Ground state of a quantum tree with six Dirichlet ends

The wires are AB, DE, DF, EG, FH, HJ, IK, JL, KM, EO, KO, LO of length 1; AC, AD, FI, LN, HO, IO, JO of length 2. On each, the Hamiltonian is −d²/dx². At an end marked O, ψ = 0. At the vertices A to N, ψ is continuous and its outgoing slopes add up to zero. Bound the lowest level λ₁.

Bounds are rounded outwards (lower ones down, upper ones up), and the tabulated energies are rounded up. Gaps come from the printed bounds.

The total length is 26, and cutting AB, AC, AD, EG, KM or LN would isolate a part from O, so rearrangement onto an interval with one free end gives λ₁ ≥ π²/2704 ≥ 0.00365.

The torsion function w solves −w″ = 1. Its vertex values, named after the vertices, obey Σ(own − neighbour's)/ℓ = Σℓ/2, summed over a vertex's wires, of lengths ℓ:

4A − 2B − C − D = 5
−2A + 2B = 1
−A + C = 2
−A + 5D − 2E − 2F = 4
−2D + 6E − 2G = 3
−2D + 5F − 2H − I = 4
−2E + 2G = 1
−2F + 5H − 2J = 4
−F + 4I − 2K = 5
−2H + 5J − 2L = 4
−2I + 6K − 2M = 3
−2J + 5L − N = 4
−2K + 2M = 1
−L + N = 2

So (A, B, C, D, E, F, G, H, I, J, K, L, M, N) = (2040, 2096, 2264, 1144, 684, 932, 740, 676, 572, 534, 398, 435, 454, 659)/112.

wire | ℓ | w, with x from the first end | maximum | ∫w | ∫w²
AB | 1 | 255/14 + x − x²/2 | 131/7 at B | 779/42 | 344.0
AC | 2 | 255/14 + 2x − x²/2 | 283/14 at C | 821/21 | 764.9
AD | 2 | 255/14 − 3x − x²/2 | 255/14 at A | 611/21 | 434.0
DE | 1 | 143/14 − 101x/28 − x²/2 | 143/14 at D | 8.24 | 69.4
DF | 1 | 143/14 − 39x/28 − x²/2 | 143/14 at D | 9.35 | 87.7
EG | 1 | 171/28 + x − x²/2 | 185/28 at G | 6.44 | 41.5
FH | 1 | 233/28 − 25x/14 − x²/2 | 233/28 at F | 305/42 | 53.2
FI | 2 | 233/28 − 17x/28 − x²/2 | 233/28 at F | 296/21 | 101.1
HJ | 1 | 169/28 − 43x/56 − x²/2 | 169/28 at H | 5.49 | 30.2
IK | 1 | 143/28 − 59x/56 − x²/2 | 143/28 at I | 4.41 | 19.7
JL | 1 | 267/56 − 43x/112 − x²/2 | 4.768 at J | 4.41 | 19.5
KM | 1 | 199/56 + x − x²/2 | 4.054 at M | 3.89 | 15.1
LN | 2 | 435/112 + 2x − x²/2 | 5.884 at N | 10.43 | 55.2
EO | 1 | 171/28 − 157x/28 − x²/2 | 171/28 at E | 3.14 | 12.9
HO | 2 | 169/28 − 113x/56 − x²/2 | 169/28 at H | 6.70 | 28.6
IO | 2 | 143/28 − 87x/56 − x²/2 | 143/28 at I | 5.77 | 21.1
JO | 2 | 267/56 − 155x/112 − x²/2 | 4.768 at J | 5.43 | 18.6
KO | 1 | 199/56 − 171x/56 − x²/2 | 3.554 at K | 1.86 | 4.5
LO | 1 | 435/112 − 379x/112 − x²/2 | 3.884 at L | 2.03 | 5.4

For a positive function, the least value of −w″/w is a lower bound (Barta), so λ₁ ≥ 1/max w ≥ 0.04946. As a trial state, w gives λ₁ ≤ ∫w/∫w² ≈ 185.69/2126.6, at most 0.08732.

Grounding one more vertex (ψ = 0 there) gives a lowest level of at most λ₂. The new torsion function peaks at 5.457 for A, 6.124 for B, 6.514 for C, 10 for D, 16.02 for E, 44/3 for F, 73/4 for G, 89/5 for H, 303/16 for I, 365/19 for J, 572/29 for K, 99/5 for L, 19.99 for M and 20.06 for N. With A grounded it has B = 1/2, C = 2, D = 253/64, E = 381/128, F = 157/32, G = 445/128, H = 277/64, I = 127/32, J = 501/128, K = 191/64, L = 885/256, M = 223/64, N = 1397/256 and peaks at N, so Barta gives λ₂ ≥ 0.183.

With more digits, the energy of w is 185.693/2126.59 ≈ 0.08732, and its variance is 26/2126.59 − 0.08732² ≈ 0.0046014. Temple's bound is 0.08732 − 0.0046014/(0.183 − 0.08732), so λ₁ ≥ 0.03922, no better than Barta's 0.04946. Each further step solves −v″ = w and replaces w by v. The table gives its energy and variance, and Temple's bound both with λ₂ ≥ 0.183 and with λ₂ ≥ 0.266, which an exact count of levels proves.

step | upper | variance | lower, with 0.183 | with 0.266 | smaller gap/upper | time so far
1 | 0.08732 | 0.0046014 | 0.03922 | 0.06156 | 30% | <1 ms
2 | 0.07204 | 0.000234 | 0.06993 | 0.07083 | 1.7% | 4 ms
3 | 0.0709533 | 1.6×10⁻⁵ | 0.070810 | 0.070871 | 0.12% | 7 ms
4 | 0.07087815 | 1.11×10⁻⁶ | 0.0708682 | 0.0708724 | 0.0081% | 10 ms